Proving the ground-state spin of a wheel with 6 spokes as a hopping varies

The seven sites have one orbital each, and the 12 bonds are 1–2–…–7, 1–6, 1–7, 2–7, 3–7, 4–7 and 5–7. The Hamiltonian is H = −t Σ hᵢⱼ + U Σ nᵢ↑nᵢ↓, where hᵢⱼ = Σσ (c†ᵢσ cⱼσ + h.c.) hops along a bond. Here t = 1 and U = 6, so energies are in units of t.

Let H(λ) be this Hamiltonian with the hopping on 1–7, 2–7, 3–7, 4–7, 5–7 and 6–7 multiplied by λ. E(S) is the finite model's lowest energy with nine electrons and total spin S. Which spin is lowest at each point of 1 ≤ λ ≤ 2?

Lower bounds are rounded down (after a tiny safety margin that can shift even round values), intervals where the spin is proved are rounded inwards, and those that contain a crossing outwards. Percentages come from the printed intervals.

Values on a grid prove nothing in between, but each E is a minimum of functions linear in λ, and so is concave. It therefore lies above the chord through any two lower bounds, between their points, and below the straight line ⟨H(λ)⟩ of any one trial state, whose slope is that state's hopping energy on the scaled bonds per unit λ. The lower bounds below come from verified Cholesky factorizations (the numbers of multiplets are 490 for S = 1/2 and 224 for S = 3/2; 0.3 s in all), and the lines from the lowest state at each point, rounded upwards.

λ | E(1/2) ≥ | line above E(1/2) | E(3/2) ≥ | line above E(3/2) | other spins ≥
1 | 6.3032 | 9.1648 − 2.8615λ | 6.0963 | 8.3072 − 2.2107λ | 7.3542
1.2 | 5.6638 | 9.885 − 3.5176λ | 5.6420 | 8.4395 − 2.3311λ | 6.8951
1.22 | 5.5928 | 9.954 − 3.5746λ | 5.5952 | 8.4537 − 2.3429λ | 6.8487
1.5 | 4.5055 | 10.6849 − 4.1195λ | 4.7695 | 11.249 − 4.3196λ | 6.1921
2 | 2.3400 | 11.29 − 4.4749λ | 2.5518 | 11.6088 − 4.5284λ | 4.9999

The lines above E(1/2) from λ = 1.5 and 2 meet at λ ≈ 1.70259, at a height of 3.6711. The nearest rival chord, under E(3/2), is at 3.8709 there and clears both ends too, so S = 1/2 on that whole interval. Between λ = 1.2 and 1.22, the chord under E(1/2) minus the line 8.4395 − 2.3311λ above E(3/2) goes from 0.02162 to −0.002758, which gives S = 3/2 from 1.2 up to 1.217. The points were chosen one at a time, each near the middle of a long stretch that was still open. Using every interval's chords and the lines from its two ends, they decide this much:

point added | proved | share of the range left open
1 and 2 | S = 3/2 on (1, 1.11); S = 1/2 on (1.78, 2) | 67%
1.5 | S = 3/2 on (1, 1.14); S = 1/2 on (1.33, 2) | 19%
1.2 | S = 3/2 on (1, 1.214); S = 1/2 on (1.236, 2) | 2.2%
1.22 | S = 3/2 on (1, 1.21787); S = 1/2 on (1.21821, 2) | 0.034%

The quartet and the doublet cross somewhere in 1.21787 ≤ λ ≤ 1.21821. At λ = 1.22 their lines' slopes are −2.3429 and −3.5746, so raising λ favours the doublet.